A one-dimensional cluster A₂BC with contact forces

The real line holds two bosons A of mass 1, one particle B of mass 5 and one particle C of mass 1. H = Σpᵢ²/2mᵢ + Σgᵢⱼδ(xᵢ − xⱼ) over six pairs (ħ = 1), where g(AA) = −1, g(AB) = −2, g(AC) = −1 and g(BC) = 1. Is A₂BC stable, and where is the bottom E of its spectrum?

Decimal bounds, including those on the margin of stability, are rounded outwards (lower ones down, upper ones up). Percentages come from the printed bounds.

A pair of reduced mass μ has the cusp exp(−κ|x|), with κ = −μg: κ(AA) = 1 × 1/2 = 1/2, κ(AB) = 2 × 5/6 = 5/3, κ(AC) = 1 × 1/2 = 1/2 and κ(BC) = −1 × 5/6 = −5/6. So A₂ is bound at −½ × 1/2 × 1 = −1/4, AB is bound at −½ × 5/3 × 2 = −5/3 and AC is bound at −½ × 1/2 × 1 = −1/4.

Hall–Post: the internal kinetic energy is the sum of the pairs' relative ones with weights (mᵢ + mⱼ)/8, and each weight divides that pair's energy. Dropping the BC repulsion leaves E ≥ −(1/4)/(1/4) − 2 × (5/3)/(3/4) − 2 × (1/4)/(1/4) = −67/9 ≥ −7.4445.

Barta: E is at least the least Hψ/ψ of any positive ψ. The product ψ of the six cusps cancels every δ, and decays in each gap at the rate a = Σκ of the pairs spanning it. With vᵢ = −∂ᵢ ln ψ/mᵢ, the six orderings up to reflection have
ordering | a | v | Hψ/ψ = −Σ½mv² | probability, rounded to sum to 1
AABC | 8/3, 13/3, 1/6 | −8/3, −5/3, 5/6, 1/6 | −32/9 − 25/18 − 125/72 − 1/72 = −241/36 | 0.1598
AACB | 8/3, 13/3, 5/2 | −8/3, −5/3, 11/6, 1/2 | −32/9 − 25/18 − 121/72 − 5/8 = −29/4 | 0.0107
ABAC | 8/3, 11/6, 1/6 | −8/3, 1/6, 5/3, 1/6 | −32/9 − 5/72 − 25/18 − 1/72 = −181/36 | 0.3778
ABCA | 8/3, 11/6, 8/3 | −8/3, 1/6, −5/6, 8/3 | −32/9 − 5/72 − 25/72 − 32/9 = −271/36 | 0.0236
ACAB | 8/3, 11/6, 5/2 | −8/3, 5/6, −2/3, 1/2 | −32/9 − 25/72 − 2/9 − 5/8 = −19/4 | 0.0252
BAAC | 5/2, 11/6, 1/6 | −1/2, 2/3, 5/3, 1/6 | −5/8 − 2/9 − 25/18 − 1/72 = −9/4 | 0.4029
The least value, in ABCA, proves E ≥ −271/36 ≥ −7.5278. The probabilities go as 1/Πa, and averaging with their unrounded values gives E ≤ −46807/11012 ≤ −4.2505.

The v need not be a gradient. Squaring ∂ᵢ + mᵢvᵢ proves E ≥ −max Σ½mv² whenever the separation speeds of two neighbours, before and after their exchange, add up to at least −2g: 2 for AA, 4 for AB, 2 for AC and −2 for BC. The optimum rounds to this, with v reversed and negated in mirror images.
ordering | v | Σ½mv²
AABC | −2.37, −1.37, 0.67, 0.37 | 4.9376
AACB | −2.11, −1.11, 1.95, 0.25 | 4.8996
ABAC | −2.33, −0.1, 1.86, 0.95 | 4.9205
ABCA | −2.15, 0.18, −0.82, 2.09 | 4.9125
ACAB | −2.55, 0.08, −0.98, 0.69 | 4.9249
BAAC | −0.84, 0.93, 1.93, 1.3 | 4.9039
In ABAC, for instance, AB has 2.23 + 1.77 = 4 with BAAC, BA has 1.96 + 2.04 = 4 with AABC and AC has −0.91 + 2.91 = 2 with ABCA. Hence E ≥ −4.9376.

For an upper bound, let the rate in a gap depend freely on the two groups that it separates: a = 2.4 for A–ABC, 3.3 for B–A₂C, 0.69 for C–A₂B, 4 for A₂–BC and 2.4 for AB–AC.
ordering | probability | v | Σ½mv² | contacts Σga
AABC | 0.2034 | −2.4, −1.6, 0.662, 0.69 | 5.494 | −2.4 − 8 + 0.69 = −9.71
AACB | 0.0425 | −2.4, −1.6, 0.7, 0.66 | 5.494 | −2.4 − 4 + 3.3 = −3.1
ABAC | 0.3391 | −2.4, 0, 1.71, 0.69 | 4.580 | −4.8 − 4.8 − 0.69 = −10.29
ABCA | 0.0975 | −2.4, 0, 0, 2.4 | 5.760 | −4.8 + 2.4 − 2.4 = −4.8
ACAB | 0.0709 | −2.4, 0, −0.9, 0.66 | 4.374 | −2.4 − 2.4 − 6.6 = −11.4
BAAC | 0.2466 | −0.66, 0.9, 1.71, 0.69 | 3.194 | −6.6 − 2.4 − 0.69 = −9.69
The unrounded entries give E ≤ −4.6982, and sums of 3, 8 and 24 such functions, with identical particles told apart and then symmetrized, give −4.7386, −4.7744 and −4.7777 (1.2 s).

Against E ≤ −4.7777, relative gaps are 56% for Hall–Post, 58% for Barta and 3.0% for the unrounded v, whose bound is −4.9195 (0.12 s). Dropping the BC repulsion lowers that to −5.505. Uncertified, the optimum's multipliers (and the trial state) give probability 0.306 (0.337) to ABAC, 0.231 (0.223) to AABC and 0.170 (0.216) to BAAC, the trial state's three likeliest orderings, while ⟨δ⟩ is 1.24 (1.22) for AA, 1.87 (1.89) for AB, 0.73 (0.62) for AC and 0.35 (0.47) for BC.

The same bound on the fragments gives thresholds of at least −4.3849 for C + A₂B, −23/12 for AB + AC, at least −1.8350 for A + ABC, −1 for B + A₂C and −1/4 for A₂ + BC. So A₂BC is stable, by at least 0.3928, or about 8.2% of |E|.